A spin-6 Bose gas with collision energies 8, 2, 5, 6, 1, 0, 3: bounds for all particle numbers

N bosons of spin f = 6 share one spatial mode, so each has 13 states. With n_F the number of pairs of total spin F = 0, 2, 4, 6, 8, 10, 12,
H = 8 n₀ + 2 n₂ + 5 n₄ + 6 n₆ + n₈ + 3 n₁₂.
Bound the ground-state energy E_N for every N, and the energy per pair e = lim 2E_N/N².

Bounds are rounded outwards (lower ones down, upper ones up), and the certificate's constant and x_F terms down. Gaps and percentages come from the printed numbers, and pair fractions are rounded to sum to 1.

The energy per pair is linear in the fractions x_F of pairs with each F, and any condensate bounds it from above. In one Zeeman state the x_F are squared Clebsch–Gordan coefficients, and the energies are about 3 for |6⟩, 1.565 for |5⟩, 1.568 for |4⟩, 2.820 for |3⟩, 3.004 for |2⟩, 2.671 for |1⟩ and 3.081 for |0⟩. The lowest has x = (0, 0, 0, 0, 0, 11/23, 12/23). Among all superpositions of two Zeeman states, the following have the two lowest interior minima. The state √p |5⟩ + √(1 − p) |2⟩ has at most (36/23) p² + 3.0042 (1 − p)² + (8166/3059) p(1 − p), which is at most 1.538 at p = 0.879. The state √p |6⟩ + √(1 − p) |4⟩ has 3 p² + (4797/3059) (1 − p)² + (66/23) p(1 − p), which is 15513/9959 ≤ 1.558 at p = 34/433. Varying all 13 amplitudes gives e ≤ 1.527, with x ≈ (0, 0.0004, 0.0034, 0.0058, 0.2140, 0.3565, 0.4199).

For k = 1, …, 12, the rank-k multipole's square, N + 2 Σ R_k(F) n_F with the 6j symbol R_k(F) = 13{6 6 F; 6 6 k}, isn't negative. So G_k = Σ R_k(F) x_F ≥ −1/(N − 1), which tends to 0. Minimizing over the x_F under such conditions bounds e from below. Start from e ≥ 0 at x₁₀ = 1, and each time impose the violated one that gains most. Bounds come from the unrounded minima.
1. G₃ = (−308 x₀ − 184 x₂ + 19 x₄ + 140 x₆ + 58 x₈ − 132 x₁₀ + 121 x₁₂)/308 is −3/7 there. Imposing G₃ ≥ 0 gives e ≥ 0.694, at x₈ = 66/95 and x₁₀ = 29/95. In its place, G₂ (which was −0.36) would give 0.622 and G₄ (which was −0.034) would give 0.087.
2. G₂ = (770 x₀ + 609 x₂ + 280 x₄ − 105 x₆ − 370 x₈ − 275 x₁₀ + 484 x₁₂)/770 is −31/70 there. Imposing G₂ ≥ 0 gives e ≥ 1.337, at x₈ ≈ 0.182, x₁₀ ≈ 0.433 and x₁₂ ≈ 0.385. In its place, G₆ (which was −0.11) would give 0.983, G₅ (which was −0.021) would give 0.776 and G₁ (which was −0.0048) would give 0.701.
All 12 now hold. As Σ x_F = 1,
8 x₀ + 2 x₂ + 5 x₄ + 6 x₆ + x₈ + 3 x₁₂ ≥ 1.3364 + 1.91 G₃ + 1.45 G₂ + 7.1236 x₀ + 0.6578 x₂ + 3.0185 x₄ + 3.9931 x₆,
so for every N, 1.3364 N(N − 1) − 3.36 N ≤ 2E_N ≤ 1.527 N(N − 1). This certificate is rounded. The unrounded one, which isn't printed, proves the stronger 1.337.

Unrounded, the best condensate has, for k ≤ 8, G₁ ≈ 0.43, G₂ ≈ 0.035, G₃ ≈ 0.055, G₄ ≈ 0.15, G₅ ≈ 0.12, G₆ ≈ 0.090, G₇ ≈ 0.12, G₈ ≈ 0.12. With its energy rounded up to 1.527, the excess of 0.1906 over 1.3364 comes from the certificate's terms (multiplier times value in the unrounded state), led by 1.91·0.0551 for G₃ (55%), 1.45·0.0345 for G₂ (26%), 3.9931·0.00579 for x₆ (12%) and 3.0185·0.00340 for x₄ (5%). The other 2% is rounding and smaller terms.

Any q of the bosons have at least the q-particle ground energy, so that energy per pair also bounds e. It can be taken for the plain H, or after subtracting the best multiples of the G_k.
q | levels | e ≥, plain | e ≥, with G_k | gap | time
2 | 7 | 0.000 | 1.337 | 18% | <1 ms
3 | 25 | 0.669 | 1.337 | 18% | 80 ms
4 | 86 | 0.998 | 1.337 | 18% | 0.2 s
6 | 676 | 1.191 | 1.337 | 18% | 0.9 s
Gaps are shares of 233/91 − 1.527, the gain over the mean pair energy. So 1.337 ≤ e ≤ 1.527, with the lower bound from the unrounded certificate. With the energy capped at that upper bound, the linear program proves that the optimal condensate has x₀ ≤ 0.018 and a spin per boson, √(42 G₁), of 2.42 to 4.89.

At finite N, the bounds on E_N are:
N | ≥ (same certificate) | ≥ (linear program at this N) | ≤ (diagonalization) | ≤ (condensate)
4 | 1.2 | 1.2 | 6.0 | 9.2
5 | 4.9 | 4.9 | 10.7 | 15.3
6 | 9.9 | 9.9 | 17.9 | 23.0
8 | 23.9 | 23.9 | 35.9 | 42.8
9 | 32.9 | 33.0 | 47.5 | 55.0